The Neumann gap of a polyomino of 23 squares

· · A · · · · ·
· B C D E · · ·
F G H I J K L M
· · N · O P Q ·
· R S · T · · ·
U V · · W · · ·

With ∂ψ/∂n = 0 on the boundary of these 23 unit squares, the continuum −∇² has λ₁ = 0. Bound λ₂. Where does the comparison with a graph lose?

Bounds are rounded outwards (lower ones down, upper ones up). Widths come from the printed bounds.

Let m be the mean of ψ on a square. Over adjacent pairs, Σ(m − m′)² ≤ ∫|∇ψ|², and the variance within the squares is at most ∫|∇ψ|²/π². Adding the variances between and within them gives 1/λ₂ ≤ 1/a + 1/π², where a is the gap of the squares' graph Laplacian.

Dropping BG, CH, EJ, OP and PQ leaves a tree. Join every pair of squares by its path. By Cauchy–Schwarz, 23/a is at most the largest total length of the paths through one link.

link | smaller side | sizes | each side's summed distances to it | total length
IJ | JKLMOPQTW | 9, 14 | 17, 37 | 9×14 + 14×17 + 9×37 = 697
HI | FGHNRSUV | 8, 15 | 18, 37 | 8×15 + 15×18 + 8×37 = 686
HN | NRSUV | 5, 18 | 10, 55 | 5×18 + 18×10 + 5×55 = 545
JK | KLMPQ | 5, 18 | 6, 57 | 5×18 + 18×6 + 5×57 = 483
NS | RSUV | 4, 19 | 6, 73 | 4×19 + 19×6 + 4×73 = 482
DI | ABCDE | 5, 18 | 6, 52 | 5×18 + 18×6 + 5×52 = 458
RS | RUV | 3, 20 | 3, 92 | 3×20 + 20×3 + 3×92 = 396
KL | LMQ | 3, 20 | 2, 76 | 3×20 + 20×2 + 3×76 = 328
CD | ABC | 3, 20 | 2, 71 | 3×20 + 20×2 + 3×71 = 313
JO | OTW | 3, 20 | 3, 62 | 3×20 + 20×3 + 3×62 = 306
RV | UV | 2, 21 | 1, 112 | 2×21 + 21×1 + 2×112 = 287
OT | TW | 2, 21 | 1, 82 | 2×21 + 21×1 + 2×82 = 227
GH | FG | 2, 21 | 1, 67 | 2×21 + 21×1 + 2×67 = 197
UV | U | 1, 22 | 0, 133 | 22 + 133 = 155
TW | W | 1, 22 | 0, 103 | 22 + 103 = 125
LM | M | 1, 22 | 0, 97 | 22 + 97 = 119
LQ | Q | 1, 22 | 0, 97 | 22 + 97 = 119
AC | A | 1, 22 | 0, 92 | 22 + 92 = 114
BC | B | 1, 22 | 0, 92 | 22 + 92 = 114
FG | F | 1, 22 | 0, 88 | 22 + 88 = 110
KP | P | 1, 22 | 0, 80 | 22 + 80 = 102
DE | E | 1, 22 | 0, 75 | 22 + 75 = 97

So a ≥ 23/697 and λ₂ ≥ 0.0328. The full Laplacian has the diagonal (1, 2, 4, 3, 2, 1, 3, 4, 3, 4, 3, 3, 1, 2, 3, 3, 2, 2, 2, 2, 1, 2, 1). With 0.0708 taken off it, the pivots are 0.929, 1.93, 2.33, 2.50, 1.53, 0.929, 1.19, 2.06, 1.55, 2.03, 2.44, 2.52, 0.532, 0.899, 2.12, 1.52, −0.109, 1.93, 3.25, 2.14, 0.929, 0.127, 0.0011. Only Q's is negative, so a > 0.0708 and λ₂ ≥ 0.0702. From above, try a bilinear ψ with these corner values:

  ·   ·   2   2   ·   ·   ·   ·   ·
  ·   4   3   1  −3  −4   ·   ·   ·
  6   5   4   1  −3  −8 −13 −15 −15
  6   6   7   5  −6 −10 −13 −14 −15
  ·  20  16  14 −12 −12 −13 −14   ·
 24  22  20  17 −14 −14   ·   ·   ·
 24  23  23   · −15 −15   ·   ·   ·

Summed from A to W, ∫|∇ψ|² = (10 + 12 + 40 + 96 + 94 + 4 + 28 + 112 + 388 + 160 + 106 + 16 + 4 + 510 + 136 + 34 + 6 + 112 + 112 + 24 + 16 + 34 + 6)/6 = 1030/3, ∫ψ² = (148 + 582 + 202 + 84 + 772 + 1192 + 1102 + 706 + 202 + 1720 + 4408 + 6814 + 7834 + 4224 + 3664 + 5200 + 6564 + 13744 + 10156 + 6096 + 19468 + 17440 + 7572)/36 = 59947/18 and ∫ψ = 1/4. Without its mean, ψ gives λ₂ ≤ 0.104. On triangles of diameter h, Crouzeix–Raviart elements with Liu's correction, and conforming linear ones, give these lower and upper bounds:

h | edges | lower | upper | width/upper | time
1 | 157 | 0.079 | 0.105 | 25% | 10 ms
1/2 | 590 | 0.0858 | 0.0957 | 10% | 20 ms
1/4 | 2284 | 0.0885 | 0.0925 | 4.3% | 50 ms
1/8 | 8984 | 0.0896 | 0.0913 | 1.9% | 0.3 s (also bounding λ₃ to λ₆)

Test each step on an accurate normalized trial state, of energy 0.09042 (uncertified). Its Σ(m − m′)² is 0.0722, which is 80% of that energy. Its means carry 99.3% of the norm, and their Rayleigh quotient on the graph is 0.0727, against a ≈ 0.0709. The largest jumps in m are 0.11 at HN, 0.11 at NS, 0.097 at IJ and 0.088 at HI.